The mixture A₃B₂C in a one-dimensional trap, with contact forces

Three bosons A of mass 2, two bosons B of mass 3 and one particle C of mass 2 move in ℝ, each with p²/2m + ½mx² (ħ = ω = 1). A pair at distance r has V = δ(r) for AA, V = 2δ(r) for AB, V = −1.5δ(r) for AC, V = 0.5δ(r) for BB and V = −1.5δ(r) for BC. E is the ground-state energy.

Bounds, including those on the pairs' levels, are rounded outwards (lower ones down, upper ones up). The gap and percentages come from the printed numbers.

The total mass is 6 + 6 + 2 = 14. Post's identity makes H − 1/2 a sum of pair terms ½wp² + ½kr² + V, with k = mm′/14 and w = (m + m′)²/(14mm′). For gδ(r) the lowest level is η√(wk), where 2Γ(¾ − η/2)/Γ(¼ − η/2) = −γ and γ = g/(w³k)^¼.
pair | number | k | w | √(wk) | γ | η | level ≥
AA | 3 | 2/7 | 2/7 | 0.2857 | 3.500 | 1.2245 | 0.3498
AB | 6 | 3/7 | 25/84 | 0.35714 | 6.1345 | 1.33004 | 0.4750
AC | 3 | 2/7 | 2/7 | 0.285714 | −5.250 | −13.772200 | −3.9350
BB | 1 | 9/14 | 2/7 | 0.4286 | 1.429 | 0.9903 | 0.4244
BC | 2 | 3/7 | 25/84 | 0.35714 | −4.600869 | −10.57223 | −3.7758
So E ≥ 0.5 + 3 × 0.3498 + 6 × 0.4750 − 3 × 3.9350 + 0.4244 − 2 × 3.7758 = −14.5328.

The internal kinetic energy of A₃ and B₂ can be reshared, since any normalized mix of pᵢ − P/N, pⱼ − P′/N′ and two species' relative momentum is conjugate to r, with P and P′ their total momenta. A share s from N bosons of total mass M gives like pairs w = 4s/M, and n unlike pairs √w = Σ√(s(N − 1)²/Mn) + √((M + M′)²/14MM′n). A gives 0.064 (was 3/7) to AA, 0.061 (was 3/7) to AB and 0.875 (was 1/7) to AC; B gives 0.049 (was 3/7) to AB, 0.042 (was 3/7) to BB and 0.909 (was 1/7) to BC (90 ms to optimize).
pair | w, rounded down | √(wk) | γ | η | level ≥
AA | 0.064 × 2/3 ≥ 0.042666 | 0.11041 | 14.5699 | 1.42471 | 0.1573
AB | [√(0.061 × 1/9) + √(0.049 × 1/36) + √(1/21)]² ≥ 0.11386 | 0.2209 | 12.61 | 1.4135 | 0.3122
AC | [√(0.875 × 2/9) + √(8/63)]² ≥ 0.63569 | 0.426176 | −2.881869 | −4.123169 | −1.7572
BB | 0.042 × 2/3 ≥ 0.028000 | 0.13416 | 8.158 | 1.36921 | 0.1836
BC | [√(0.909 × 1/12) + √(4/21)]² ≥ 0.50646 | 0.4659 | −3.088 | −4.7421 | −2.2094
Now E ≥ 0.5 + 3 × 0.1573 + 6 × 0.3122 − 3 × 1.7572 + 0.1836 − 2 × 2.2094 = −6.6617.

From above take exp(−½Σar²), with a = 0.12 for AA, 0.039 for AB, 0.31 for AC, 0.99 for BB and 2.9 for BC. A pair has ⟨r²⟩ = (1/2)R and ⟨δ⟩ = 1/√(πR), where R is its resistance in a network of conductances a. Modes within A have stiffness 3 × 0.12 + 2 × 0.039 + 1 × 0.31 = 0.748 and within B have stiffness 3 × 0.039 + 2 × 0.99 + 1 × 2.9 = 4.997. Energies are rounded up.
pair | R | (1/4)a(1/m + 1/m′) | (1/4)kR | ⟨V⟩ | all such pairs
AA | 2/0.748 ≈ 2.674 | 0.0300 | 0.1910 | 0.3451 | 1.6983
AB | (2/3)/0.748 + (1/2)/4.997 + 1/1.03549 ≈ 1.9571 | 0.0082 | 0.2097 | 0.8066 | 6.1470
AC | (2/3)/0.748 + 1/1.155 ≈ 1.7571 | 0.0775 | 0.1256 | −0.6384 | −1.3059
BB | 2/4.997 ≈ 0.40024 | 0.1650 | 0.0644 | 0.4459 | 0.6753
BC | (1/2)/4.997 + 1/5.987 ≈ 0.26709 | 0.6042 | 0.0287 | −1.6375 | −2.0092
With the centre of mass, E ≤ 5.7055.

So −6.6617 ≤ E ≤ 5.7055. The gap 12.3672 is 108% of the trial state's Σ|⟨V⟩| = 11.5, and resharing closed 39% of Post's. Gaussians of the unrounded widths overshoot the reshared levels by totals of 1.1484 for AA, 4.3119 for AB, 4.0045 for AC, 0.3442 for BB and 2.1493 for BC, leaving 0.4089 for the trial state's extra kinetic energy and rounding. Whether E is above the free 3 stays open.

Changing only AB gives:
V for AB | A's share to AB | Post | reshared | upper
−2δ(r) | 0.758 | −57.689 | −43.908 | −19.522
δ(r) | 0.049 | −14.825 | −6.763 | 2.961
4δ(r) | 0.07 | −14.360 | −6.604 | 9.835